Delsarte–Yudin bounds for 24 axes on ℝP² with the frame potential (1 − r²)⁷

N = 24 undirected axes in ℝ³ act as classical particles. Two at an angle θ have the distance r = sin θ. The energy E sums (1 − r²)⁷ over all 276 pairs, and E₀ is its minimum.

Bounds are rounded outwards (lower ones down, upper ones up). Gaps come from the printed bounds.

With t = cos²θ, a pair has f(t) = t⁷. The zonal polynomials of ℝP² are P₁ = (3t − 1)/2, P₂ = (35t² − 30t + 3)/8, P₃ = (231t³ − 315t² + 105t − 5)/16, P₄ = (6435t⁴ − 12012t³ + 6930t² − 1260t + 35)/128, P₅ = (46189t⁵ − 109395t⁴ + 90090t³ − 30030t² + 3465t − 63)/256, P₆ = (676039t⁶ − 1939938t⁵ + 2078505t⁴ − 1021020t³ + 225225t² − 18018t + 231)/1024, … By the addition theorem, each structure factor S_k = 1 + (1/12) Σ_pairs P_k(t) is a sum of squares. For h = Σ c_k P_k,
E = 288 c₀ − 12 h(1) + Σ_pairs (f − h) + 12 Σ_(k≥1) c_k S_k,
so E₀ ≥ 288 c₀ − 12 h(1) if h ≤ f and c₁, c₂, … ≥ 0.

Where should h touch f? The uniform moments are ⟨t^j⟩ = 1/3, 1/5, 1/7, 1/9, 1/11, 1/13, … If S₁ to S_m vanished, a particle's 23 partners would have Σ t^j = 24⟨t^j⟩ − 1 = 7, 19/5, 17/7, 5/3, 13/11, 11/13, … up to j = m. Rule m, the Gauss or Radau quadrature for these sums, puts w partners at each root t of a polynomial. As f's derivatives are nonnegative, its Hermite interpolant there is an h ≤ f. Each has c_k ≥ 0, and proves E₀ ≥ 12 Σ w f. The last column is the rule's own 1 + Σ w P_(m+1)(t), which no real configuration can make negative. All entries are calculated from the unrounded t and w.
m | polynomial | t (w) | f(t) | lower bound | S_(m+1)
1 | 23t − 7 | 7/23 (23) | 0.0002419 | 0.06 | −7.3
2 | t(35t − 19) | 0 (10.11), 19/35 (12.89) | 0, 0.01389 | 2.14 | −5.3
3 | 105t² − 80t + 7 | 0.101 (14.65), 0.661 (8.35) | 1.061×10⁻⁷, 0.05517 | 5.53 | −3.5
4 | t(147t² − 140t + 25) | 0 (6.14), 5/21 (10.58), 5/7 (6.27) | 0, 4.338×10⁻⁵, 0.09486 | 7.145 | −1.4
5 | 693t³ − 735t² + 175t − 5 | 0.033 (8.8), 0.301 (8.48), 0.727 (5.72) | 4.265×10⁻¹¹, 0.0002227, 0.1072 | 7.3823 | 2.6
At m = 6, the rule has a root outside (0, 1). Rule 5 has S₇ = 4.7, S₈ = −3.2, S₉ = 1.6, S₁₀ = 0.31, S₁₁ = 1.2.

For an explicit h of degree 5, round the nodes to 0.03, 0.03, 0.3, 0.3, 0.73, 0.73 (doubled where h is tangent). Calculated unrounded and shown to 6 decimals (or to one digit where that would give 0), f's divided differences are
order 0: 2×10⁻¹¹, 2×10⁻¹¹, 0.000219, 0.000219, 0.110474, 0.110474
order 1: 5×10⁻⁹, 0.00081, 0.005103, 0.256408, 1.05934
order 2: 0.003, 0.0159, 0.584429, 1.867284
order 3: 0.047778, 0.812185, 2.983382
order 4: 1.09201, 3.10171
order 5: 2.871
h = 2×10⁻¹¹ + (5×10⁻⁹)(t − 0.03) + 0.003(t − 0.03)² + 0.047778(t − 0.03)²(t − 0.3) + 1.09201(t − 0.03)²(t − 0.3)² + 2.871(t − 0.03)²(t − 0.3)²(t − 0.73)
= −0.000092 + 0.006918t − 0.158639t² + 1.074629t³ − 2.89868t⁴ + 2.871t⁵
= 0.06293 + 0.258352 P₁ + 0.289398 P₂ + 0.190948 P₃ + 0.077597 P₄ + 0.015912 P₅.
Here f − h = (t − 0.03)²(t − 0.3)²(t − 0.73)² f⁽⁶⁾(ξ)/720 ≥ 0, h(1) = 0.895137 and E₀ ≥ 7.382.

Rule 5 violates S₈ ≥ 0. Linear programs go further, with h ≤ f proved in interval arithmetic.
degree | k > 5 held at S_k ≈ 0 | nearest shells t (w) with w ≥ 0.01, uncertified | lower bound | next S_k ≤ −0.002 (k ≤ 20) | seconds
8 | 8 | 0.085 (6.04), 0.322 (7.41), 0.729 (5.63) | 7.3971 | S₉ = −2.2 | 0.05
9 | 8, 9 | 0.181 (5.55), 0.363 (5.07), 0.731 (5.52) | 7.4071 | S₁₀ = −1.0 | 0.05
10 | 8, 9, 10 | 0.231 (6.12), 0.399 (3.39), 0.731 (5.46) | 7.4102 | S₁₃ = −0.85 | 0.05
13 | 8, 9, 10, 13 | 0.236 (6.1), 0.402 (3.25), 0.732 (5.46) | 7.4103 | S₁₆ = −0.98 | 0.06
20 | 8, 9, 10, 13, 16, 19 | 0.238 (6.03), 0.403 (3.2), 0.732 (5.46) | 7.4103 | – | 0.07

The best of 1000 numerical descents has, numerically, the point group Th, 3 kinds of site (12 + 6 + 6) and the Delaunay coordinations 5 (×6), 6 (×18), with t from 5×10⁻⁵ to 0.767. Its verified energy gives 7.4103 ≤ E₀ ≤ 7.4517. Relative to the upper bound, the gap is 99% at degree 1, 71% at 2, 26% at 3, 4.1% at 4, 0.93% at 5, 0.73% at 8, 0.60% at 9, 0.56% at 10, 0.56% at 13 and 0.56% at 20.

Of the remaining gap of 0.0414, Σ (f − h) supplies 27.4% (all shares are uncertified, and from unrounded values). Here the trial's pairs are assigned to the relaxed optimum's nearest shell in t:
r | partners, relaxed | partners, trial | share of gap
0.518 | 5.46 | 5.75 | 26.5%
0.773 | 3.20 | 2.5 | 0.7%
0.873 | 6.03 | 6.25 | 0.2%
0.958 | 2.06 | 2.5 | under 0.1%
0.983 | 3.28 | 2 | under 0.1%
1.000 | 2.97 | 4 | under 0.1%
The S_k supply 72.6%, with 3.7% from those that the next table leaves out. Forbidding P_k at degree 20 adds the last column to the relative gap. A 0 means zero within the solvers' tolerance.
k | c_k | relaxed S_k | trial S_k | share of gap | loss
1 | 0.259 | 0 | 0 | 0% | 99%
2 | 0.290 | 0 | 0.00056 | 4.7% | 94%
3 | 0.191 | 0 | 0.0044 | 24.7% | 59%
4 | 0.0786 | 0 | 0.0041 | 9.4% | 21%
5 | 0.0169 | 0 | 0.031 | 15.4% | 3.1%
6 | 0 | 3.2 | 3.5 | 0% | 0
7 | 0 | 2.4 | 1.8 | 0% | 0
8 | 0.00130 | 0 | 0.073 | 2.7% | 0.26%
9 | 0.00102 | 0 | 0.40 | 12.0% | 0.15%

No slack term can exceed the gap, so a ground state has every r ≥ 0.25 (by interval bounds on the last f − h; the trial's least is 0.483) and S₁ ≤ 0.0414/(12c₁) ≤ 0.014.